Hydrogen near a hard wall

Let r₁ and r₂ be the distances from z = −0.5 and z = 0.5 on the axis. An electron is kept to z > 0, with ψ = 0 on the boundary and H = −½∇² − 1/r₂, in atomic units. Enclose E, the lowest level with L_z = 1, in the 3D continuum.

Bounds are rounded outwards (lower ones down, upper ones up), as are the least and greatest ratios before they are added. Gaps come from the printed numbers.

Removing the wall gives E ≥ −1/8. Moving it up to the nucleus instead gives E ≤ −1/18.

With ξ, η = (r₁ ± r₂) and ψ = (x + iy) f(ξ)g(η), 2r₁r₂(H − ε)ψ/ψ = α(ξ) + β(η), where
  αf = (1 − ξ²)f″ − 4ξf′ − (½εξ² + ξ)f,
  βg = (η² − 1)g″ + 4ηg′ + (½εη² − η)g.
For positive f and g that vanish at the wall, min α + min β ≥ 0 proves E ≥ ε, and max α + max β ≤ 0 proves E ≤ ε, since (H − ε)ψ/ψ then has one sign (Barta). Write ε = −p²/0.5. Put t = (ξ − 1)/(ξ + 1) in f and η = 1 − t in g, with derivatives in t from now on. The form f = e^(−pξ)(ξ + 1)^σ u(t), with σ = 0.5/p − 2, keeps α bounded. When a quotient's numerator and denominator are expanded in t^j(1 − t)^(n − j), it is a weighted mean of the ratios of their coefficients.

At p = 0.176:
  242αu = −(242t − 484t² + 242t³)u″ − (484 − 247.368t − 407t²)u′ − (471.135808 + 374.625t)u,
  u = 5 + 3t,
  α = (−3807.67904 − 2544.428424t + 97.125t²)/[242(5 + 3t)],
  with ratios −3807.67904/1210 ≈ −3.1468, −10159.786504/3146 ≈ −3.2294, −6254.982464/1936 ≈ −3.2309.
  βg = −(2t − t²)g″ − (4 − 4t)g′ − (1.030976 − 1.061952t + 0.030976t²)g, and a finite β needs g″(1) = 0,
  g = (1 − t)(15 − 2t + t²) = 15 − 17t + 3t² − t³,
  β = (52.53536 − 18.008768t + 14.38048t² + 1.123904t³ − 0.030976t⁴)/(15 − 2t + t²),
  with ratios 52.53536/15 ≈ 3.5024, 192.132672/58 ≈ 3.3126, 275.566336/85 ≈ 3.2420, 186/56 ≈ 3.3214, 50/14 ≈ 3.5714.
Since −3.231 + 3.241 > 0, E ≥ −0.06196.

At p = 0.173:
  29929αu = −(29929t − 59858t² + 29929t³)u″ − (59858 − 27284.868t − 53284t²)u′ − (61606.386959 + 50358t)u,
  u = 4 + 3t,
  α = (−425999.547836 − 304396.556877t + 8778t²)/[29929(4 + 3t)],
  with ratios −425999.547836/119716 ≈ −3.558, −1156395.652549/329219 ≈ −3.513, −721618.104713/209503 ≈ −3.444.
  βg = −(2t − t²)g″ − (4 − 4t)g′ − (1.029929 − 1.059858t + 0.029929t²)g,
  g = (1 − t)(32 − 3t + t³) = 32 − 35t + 3t² + t³ − t⁴,
  β = (107.042272 + 1.005243t − 34.137302t² + 27.059858t³ + 1.059858t⁴ − 0.029929t⁵)/(32 − 3t + t³),
  with ratios 107.042272/32 ≈ 3.345, 536.216603/157 ≈ 3.415, 1040.30639/308 ≈ 3.378, 1001.10213/303 ≈ 3.304, 492/150 ≈ 3.280, 102/30 ≈ 3.400.
Since −3.44 + 3.42 < 0, E ≤ −0.05985.

Polynomials fitted to flatten α and β do better, and are checked exactly. Numerical solutions guide the fits and each ε. The ranges are taken at ε ≈ E, and gaps are relative to the free level's binding 1/8.
degree | range of α | range of β | lower | upper | relative gap | seconds
2 | 1.1e-4 | 1.0 | −0.0651 | −0.0550 | 0.081 | 0.08
3 | 5.4e-6 | 0.24 | −0.0613 | −0.0590 | 0.018 | 0.09
4 | 4.9e-7 | 0.072 | −0.06108 | −0.06041 | 0.0054 | 0.1
6 | 1.3e-8 | 0.0032 | −0.060777 | −0.060746 | 2.5e-4 | 0.2
8 | 7.2e-10 | 1.4e-4 | −0.0607624 | −0.0607610 | 1.1e-5 | 0.2
11 | 1.9e-11 | 1.1e-6 | −0.060761738 | −0.060761726 | 9.6e-8 | 0.2
α and β approach the separation constants −3.359 and 3.359 (uncertified).

Varying the nucleus's z:
nucleus's z | lower | upper
0.35 | −0.05907 | −0.05906
0.45 | −0.06019 | −0.06018
0.5 | −0.06077 | −0.06076
0.7 | −0.06322 | −0.06321